Proving the ground-state spin of a seven-site cluster with nine bonds as a site energy varies

The seven sites have one orbital each, and the nine bonds are 1–2–…–7, 1–4, 2–5 and 5–7. The Hamiltonian is H = −t Σ hᵢⱼ + U Σ nᵢ↑nᵢ↓, where hᵢⱼ = Σσ (c†ᵢσ cⱼσ + h.c.) hops along a bond. Here t = 1 and U = 8, so energies are in units of t.

Let H(λ) be this Hamiltonian with the energy of sites 2 and 4 raised by λ. E(S) is the finite model's lowest energy with nine electrons and total spin S. Which spin is lowest at each point of 0 ≤ λ ≤ 1?

Lower bounds are rounded down, intervals where the spin is proved are rounded inwards, and those that contain a crossing outwards. Percentages come from the printed intervals.

Values on a grid prove nothing in between, but each E is a minimum of functions linear in λ, and so is concave. It therefore lies above the chord through any two lower bounds, between their points, and below the straight line ⟨H(λ)⟩ of any one trial state, whose slope is that state's occupation of the shifted sites. The lower bounds below come from verified Cholesky factorizations (the numbers of multiplets are 490 for S = 1/2 and 224 for S = 3/2; 0.4 s in all), and the lines from the lowest state at each point, rounded upwards.

λ | E(1/2) ≥ | line above E(1/2) | E(3/2) ≥ | line above E(3/2) | other spins ≥
0 | 11.1749 | 11.175 + 2.7637λ | 11.0179 | 11.018 + 2.8007λ | 11.7063
0.46 | 12.2878 | 11.2487 + 2.2591λ | 12.2846 | 11.0393 + 2.7074λ | 12.8478
0.5 | 12.3780 | 11.2511 + 2.2542λ | 12.3927 | 11.0431 + 2.6995λ | 12.9460
1 | 13.4904 | 11.2943 + 2.1962λ | 13.5507 | 11.3291 + 2.2217λ | 14.1591

The lines above E(1/2) from λ = 0.5 and 1 meet at λ ≈ 0.74483, at a height of 12.9301. The nearest rival chord, under E(3/2), is at 12.9597 there and clears both ends too, so S = 1/2 on that whole interval. Between λ = 0.46 and 0.5, the chord under E(1/2) minus the line 11.0393 + 2.7074λ above E(3/2) goes from 0.003096 to −0.0150, which gives S = 3/2 from 0.46 up to 0.46684. Between λ = 0.5 and 0.46, the chord under E(3/2) minus the line 11.2511 + 2.2542λ above E(1/2) goes from 0.0145 to −0.003432, which gives S = 1/2 from 0.5 down to 0.468. The points were chosen one at a time, each near the middle of a long stretch that was still open. Using every interval's chords and the lines from its two ends, they decide this much:

point added | proved | share of the range left open
0 and 1 | S = 3/2 on (0, 0.32); S = 1/2 on (0.83, 1) | 51%
0.5 | S = 3/2 on (0, 0.449); S = 1/2 on (0.471, 1) | 2.2%
0.46 | S = 3/2 on (0, 0.46684); S = 1/2 on (0.46742, 1) | 0.058%

The quartet and the doublet cross somewhere in 0.46684 ≤ λ ≤ 0.46742. At λ = 0.46 their lines' slopes are 2.7074 and 2.2591, so raising λ favours the doublet.